Sums of squares for a spin-½ chain with XXX, XZ, ZX and Z terms

Each site n ∈ ℤ has a spin ½, with Pauli matrices Xₙ, Yₙ, Zₙ, and

H = Σₙ [XₙXₙ₊₁Xₙ₊₂ + XₙZₙ₊₁ + ZₙXₙ₊₁ − Zₙ].

Bound the ground-state energy per site, e, by writing H as a constant plus squares.

Bounds are rounded outwards (lower ones down, upper ones up), but values after ≈ are rounded to the nearest. Gaps come from the printed numbers.

Term by term, e ≥ −4. Anticommuting terms do better, with a term shared among its translates where that helps: (X₁X₂X₃ + X₁Z₂ − Z₁)² = 3 and (0.5Z₁X₂ + 0.5Z₂X₃)² = 0.5, so e ≥ −√3 − √0.5 ≥ −2.440.

A square A†A has a nonnegative mean, and a Pauli string's lies in [−1, 1]. Write ≃ for equality once summed over translates.
A = 12 − 6Z₃ + 5Z₂X₃ + 5X₃Z₄ − 2Z₁Z₃ + 5X₂X₃X₄ has A†A = 259 + 24Z₁ − 144Z₃ + 120Z₂X₃ + 120X₃Z₄ − 48Z₁Z₃ + 50Z₂Z₄ + 120X₂X₃X₄ ≃ 259 − 120Z₁ + 120X₁Z₂ + 120Z₁X₂ + 2Z₁Z₃ + 120X₁X₂X₃.
The summand of H is then ≃ (1/120) A†A − 259/120 − (1/60) Z₁Z₃, so e ≥ −259/120 − 1/60 = −87/40 ≈ −2.1750.

Matrix-product states of bond dimension χ give e ≤ −2.1045 (χ = 2) and −2.11104 (χ = 4 to 32). The best product state found has −2.07717, which puts the correlation energy at about 0.03387. Gaps to −2.11104 below are fractions of that.

A semidefinite program finds the best squares built from all strings, of limited length, in a window of sites, with leftover terms of H bounded by their size:

most factors | most sites spanned | window | strings | e ≥ | gap | time
1 | 1 | 4 | 13 | −3.189 | 32× | 0.01 s
1 | 1 | 12 | 37 | −3.185 | 32× | 0.02 s
2 | 2 | 4 | 40 | −2.13301 | 65% | 0.02 s
2 | 2 | 10 | 112 | −2.1163 | 16% | 0.3 s
2 | 3 | 6 | 100 | −2.1130 | 5.8% | 0.2 s
3 | 3 | 4 | 112 | −2.13301 | 65% | 0.1 s
3 | 3 | 6 | 208 | −2.1126 | 4.6% | 2 s
2 | 3 | 10 | 184 | −2.11179 | 2.2% | 2 s

So −2.11179 ≤ e ≤ −2.11104. The lower bound comes from the row (2, 3, 10), by a separate certificate that is not printed. The row (2, 3, 6) falls from −2.1130 to −2.1135 when the squares may not use Xₙ anywhere, −2.1134 without Yₙ, −2.11321 without XₙXₙ₊₁, −2.1132 without YₙXₙ₊₁, −2.1132 without XₙYₙ₊₁, −2.1131 without Zₙ, −2.1131 without ZₙXₙ₊₁ and −2.1131 without XₙZₙ₊₁. Other strings, which it uses no more than these, were not tested.

uncertified mean | best row's optimum | trial state
XₙXₙ₊₁Xₙ₊₂ | −0.409 | −0.408
XₙZₙ₊₁ | −0.535 | −0.535
ZₙXₙ₊₁ | −0.535 | −0.535
Zₙ | 0.633 | 0.633
ZₙZₙ₊₂ | 0.437 | 0.436